Moment hierarchy for a compass–Heisenberg-type model on the square-octagon lattice, K = (−1, −1), J = −0.3

Spins 1/2 with Pauli matrices σ = (X, Y, Z) sit on the infinite square-octagon lattice (4.8²). Its 2D cell has four sites (A1 to A4), and A3(0,−1) is A3 shifted by (0,−1) cells. Each cell's six bonds form two symmetry classes:
class 1, K₁ = −1: x-bonds A1–A2, A1–A4, A2–A3, A3–A4 (making squares)
class 2, K₂ = −1: y-bonds A1–A3(0,−1), A2–A4(1,0) (making dimers)
H = Σ K σᵞᵢσᵞⱼ + J Σ σᵢ·σⱼ counts each bond once, with J = −0.3. Here γ is the bond's own axis. Bound the ground-state energy per site, e.

Bounds and proved ranges are rounded outwards (lower ends down, upper ends up), and a tiny safety margin can shift even round values. Gaps and percentages come from the printed numbers.

Let k₁, k₂ be the means of ⟨σᵞσᵞ⟩ over each class and c₁, c₂ those of ⟨σ·σ⟩ over each class. Then e = −k₁ − 0.5 k₂ − 0.3 c₁ − 0.15 c₂. One bond is diagonal in Bell states, with levels 1.9, 0.7, −1.3, −1.3. Term by term, e ≥ −(3/2) × 1.3 = −1.9500.

Any state bounds e from above. These repeat a unit along the given cell vectors, perhaps with commuting or disjoint gates on top, so that interval arithmetic can evaluate them on the infinite lattice.
optimized unit | repeated by | e ≤
four unentangled spins | (1,0) (0,1) | −1.45 + 10⁻⁶
four spins with 6 commuting gates exp(−iθSᶻSᶻ), one a bond, in local axes | (1,0) (0,1) | −1.4980
one 16-site cluster | (2,−2) (1,1) | −1.4803
one 16-site cluster joined by three 4-site gates | (2,0) (1,−2) | −1.4985

The matrix ⟨P†Q⟩ over any list of operators is positive semidefinite in every state. A ground state averaged over symmetries keeps its energy, so entries can be equated under translations and 8 point operations, and many vanish or coincide by spin symmetries and time reversal. Optimizing over the remaining entries, or moments, is a semidefinite program, whose dual certificate is verified in interval arithmetic. The list is centred on A1, with 1 included, and reach is the sum of an operator's sites' distances from the centre, in bonds. For example, with A1, A2, A3(0,−1), A4 as sites 0 to 3, the matrix's real part includes
P \ Q | X₀ | X₁ | X₂ | iZ₀Y₂ | iZ₀Y₃
X₀ | 1 | k₁ | ⟨X₀X₂⟩ | k₂ | ⟨Y₀Y₃⟩
X₁ | k₁ | 1 | ⟨X₁X₂⟩ | 0 | 0
X₂ | ⟨X₀X₂⟩ | ⟨X₁X₂⟩ | 1 | −⟨Z₀Z₂⟩ | 0
iZ₀Y₂ | k₂ | 0 | −⟨Z₀Z₂⟩ | 1 | ⟨Y₂Y₃⟩
iZ₀Y₃ | ⟨Y₀Y₃⟩ | 0 | 0 | ⟨Y₂Y₃⟩ | 1

rung | operators added (how many) | moments | e ≥ | relative gap to −1.4985 | uncertified k₁, k₂, c₁, c₂ | seconds
1 | X, Y, Z to reach 1 (12); H's own bond strings to reach 1 (9) | 12 | −1.5507 | 3.5% | 0.92, 0.39, 0.97, 0.99 | <0.1
2 | X, Y, Z to reach 4 (84); H's own bond strings to reach 5 (54) | 330 | −1.5507 | 3.5% | 0.92, 0.39, 0.97, 0.99 | 0.2
3 | other Pauli strings on bonds to reach 3 (54) | 429 | −1.5097 | 0.75% | 0.95, 0.24, 0.97, 1.00 | 0.2
4 | products of spins two steps apart to reach 2 (72) | 864 | −1.5059 | 0.49% | 0.95, 0.24, 0.96, 1.00 | 0.8
5 | three-spin products to reach 2 (81) | 1293 | −1.5016 | 0.21% | 0.95, 0.22, 0.96, 1.00 | 2
6 | H's own bond strings to reach 11 (216); other Pauli strings on bonds to reach 7 (198); products of spins two steps apart to reach 4 (180); three-spin products to reach 5 (351) | 6936 | −1.4995 | 0.067% | 0.96, 0.20, 0.97, 1.00 | 100
Three-spin products live on connected triples.

Starting from rung 5's −1.5016, each group of operators is either dropped or extended by one shell, and the extensions' gains were used to choose rung 6:
operators | e ≥ if dropped | next reach (how many) | moments | e ≥ if extended
X, Y, Z | −1.5020 | 5 (123) | 1761 | −1.5016
H's own bond strings | −1.5036 | 7 (99) | 1713 | −1.5002
other Pauli strings on bonds | −1.5020 | 5 (108) | 1686 | −1.5014
products of spins two steps apart | −1.5023 | 4 (180) | 2343 | −1.5012
three-spin products | −1.5059 | 3 (243) | 1623 | −1.5004
Dropping three-spin products costs most, 0.0043 or 139% of that rung's gap. Of the extensions that were run, that of H's own bond strings gains most, 0.0014 or 45% of that rung's gap. Adding other Pauli strings on bonds gained 0.041 at first, but only 0.0004 of that is lost by dropping them now.

Rung 6 raises the −1.9500 found by hand to −1.4995, with a separate certificate that isn't printed. So −1.4995 ≤ e ≤ −1.4985. Diagonalizing 16 sites with periods (2,0) (0,2) gives an uncertified −1.4989. Minimizing and maximizing a mean under rung 5 and e ≤ −1.4985 bounds it too.
symmetry-averaged mean | rung 6, uncertified | best trial state | proved range
k₁ | 0.960 | 0.962 | 0.929 to 0.975
k₂ | 0.200 | 0.194 | 0.160 to 0.271
c₁ | 0.965 | 0.965 | not run
c₂ | 1.000 | 1.000 | ≥ 0.975

At other values of J, rung 5 and a state with commuting gates, its repeating unit and angles chosen afresh for each row, give these bounds, beside the rung's uncertified means:
J | e ≥ | e ≤ | relative gap | k₁ | k₂ | c₁ | c₂
−0.9 | −2.3871 | −2.3828 | 0.18% | 0.97 | 0.15 | 0.98 | 1.00
−0.7 | −2.0907 | −2.0867 | 0.19% | 0.97 | 0.17 | 0.98 | 1.00
−0.5 | −1.7954 | −1.7916 | 0.21% | 0.96 | 0.19 | 0.97 | 1.00
−0.1 | −1.2107 | −1.2068 | 0.32% | 0.94 | 0.25 | 0.94 | 1.00
0.1 | −0.9975 | −0.9944 | 0.31% | 0.94 | 0.25 | 0.94 | −0.50
0.5 | −0.7501 | −0.7499 | 0.027% | 0.33 | 0.33 | −0.33 | −0.33